Is there a gap in a qubit chain with the move 101 ↔ 110?

Each site of an infinite chain has the states |0⟩, |1⟩, and H = Σhᵢ, where hᵢ acts on 3 consecutive sites as P₁ + P₂, with orthogonal projectors on
P₁: |101⟩ − |110⟩
P₂: the span of |001⟩, |011⟩, |111⟩
Bound Δ, the infimum of the positive spectrum over all finite defects and domain walls between zero-energy states.

All bounds are rounded outwards (lower ones down, upper ones up). The percentage width comes from the printed bounds, as does the percentage after “at least”, which is rounded down.

The moves conserve the count N(1). Up to period 3, the repeating pattern on which no term acts is 0.

Upper bounds. H maps a finite defect in such patterns only to other shapes and positions of it, and any positive level among these is at least Δ. A search of hundreds of defects for low levels gave these examples:
- …000 10011 000… and …000 100101 000… form a closed class, which stays in place. On it 2H = [[7,−1], [−1,5]]. Here the lowest level is (6 − √2)/2 ≤ 2.293.
- …000 11 000… and …000 101 000… form a closed class, which stays in place. On it 2H = [[5,−1], [−1,3]]. Here the lowest level is (4 − √2)/2 ≤ 1.293.
- …000 1 000… cannot move. On it H = 1.

On 4 sites, h₁+h₂ splits the strings on which it acts into connected classes:
0001 (and 2 more with this spectrum): 1
0011 (and 2 more with this spectrum): 2
0101 0110: [[1,−1], [−1,3]]/2, characteristic polynomial 2x² − 4x + 1, eigenvalues (2 − √2)/2, (2 + √2)/2
1010 1100: [[1,−1], [−1,1]]/2, eigenvalues 0, 1
1011 1101 1110: [[3,−1,0], [−1,2,−1], [0,−1,3]]/2, eigenvalues 1/2, 3/2, 2

On 5 sites, h₁+h₂+h₃ has these classes:
00001 (and 5 more with this spectrum): 1
00011 (and 1 more with this spectrum): 2
00101 00110: [[3,−1], [−1,5]]/2, characteristic polynomial 2x² − 8x + 7, eigenvalues (4 − √2)/2, (4 + √2)/2
00111 (and 2 more with this spectrum): 3
01010 01100: [[1,−1], [−1,3]]/2, characteristic polynomial 2x² − 4x + 1, eigenvalues (2 − √2)/2, (2 + √2)/2
01011 01101 01110: [[3,−1,0], [−1,4,−1], [0,−1,5]]/2, characteristic polynomial (x − 2)(4x² − 16x + 13), eigenvalues (4 − √3)/2, 2, (4 + √3)/2
10100 11000: [[1,−1], [−1,1]]/2, eigenvalues 0, 1
10101 10110 11001 11010 11100: [[2,−1,−1,0,0], [−1,4,0,−1,0], [−1,0,3,0,0], [0,−1,0,2,−1], [0,0,0,−1,3]]/2, characteristic polynomial (4x² − 10x + 5)(4x³ − 18x² + 23x − 7), eigenvalues 0.443, (5 − √5)/4, 1.63, (5 + √5)/4, …
10111 11011 11101 11110: [[5,−1,0,0], [−1,4,−1,0], [0,−1,4,−1], [0,0,−1,5]]/2, characteristic polynomial (x − 2)(x − 3)(2x² − 8x + 7), eigenvalues (4 − √2)/2, 2, (4 + √2)/2, 3

A short certificate, checked exactly, is M = 0.1{h₁,h₂} + 0.1{h₂,h₃} + 0.8{h₃,h₄} + 0.1{h₁,h₃} + 0.9{h₂,h₄} + {h₁,h₄} + ΣᵢΣ_P aᵢ(P) Pᵢ ≥ 0, where h = ΣP:
projector | a₁, a₂, a₃, a₄ | 1 − Σa
P₁ | 0.05, 0.8, 0, −0.69 | 0.84
P₂ | 0.02, 0.03, 0.1, 0.01 | 0.84
The anticommutators have total weight 1 at each distance up to 3, as in H², and farther terms commute and have products ≥ 0. So the translates of M add up to at most H² − 0.84H, and Δ ≥ 0.84.

Lower bounds. Let εₘ be the least nonzero level of m consecutive terms with open ends. Terms more than 2 apart commute, so their products are ≥ 0, and ‖h‖ ≤ 1. Squaring the block and adding its translates, as Knabe did, then gives Δ ≥ (mεₘ − 2²)/(m − 2), which no length below makes positive. More flexibly, a semidefinite program makes Σᵢⱼhᵢhⱼ/(m − |i − j|) − γΣhᵢ/m + Y⊗1 − 1⊗Y ≥ 0 on the block, where Y acts on the excited states of m − 1 terms, within each class of strings that they connect. Over all translates Y cancels and only distant products are missing, so H² ≥ γH and Δ ≥ γ.
m | largest matrix | εₘ ≥ | in the class of | unknowns in Y | γ | seconds
3 | 5 | 0.2928 | 01010 | 16 | 0.453 | 0.05
4 | 9 | 0.2928 | 010100 | 49 | 0.999999 | 0.08
5 | 14 | 0.2928 | 0101000 | – | not run | 0.02
6 | 28 | 0.2928 | 01010000 | – | not run | 0.04
7 | 48 | 0.2928 | 010100000 | – | not run | 0.07
8 | 90 | 0.2928 | 0101000000 | – | not run | 0.1
9 | 165 | 0.2928 | 01010000000 | – | not run | 0.4

What mattered at m = 4. Each version of that inequality is limited by a worst block state (uncertified), whose products at distance 0, 1, … add up to about the best γ, in units of its energy. With Y = 0 it has 50, 50, ≈0, ≈0% of its energy on successive terms, whereas Y forces equal shares.
version | % of its energy in the leading parts of h | products by distance | γ
Y = 0 | P₁: 50, P₂: 50 | 1.0000, −0.9428, ≈0, ≈0 | 0.0571
no products beyond distance 2 | P₂: 56, P₁: 44 | 1.000, −0.258, −0.116 | 0.625
full | P₂: 100 | 1.000, ≈0, ≈0, ≈0 | 0.999999

So 0.999999 ≤ Δ ≤ 1, a width of under 0.001% of the upper bound. The level ε₉ ≤ 0.2929, with 50, 50, ≈0, ≈0, ≈0, ≈0, ≈0, ≈0, ≈0% of its energy on successive terms, lies at least 70% below Δ: the ends put it inside the bulk gap.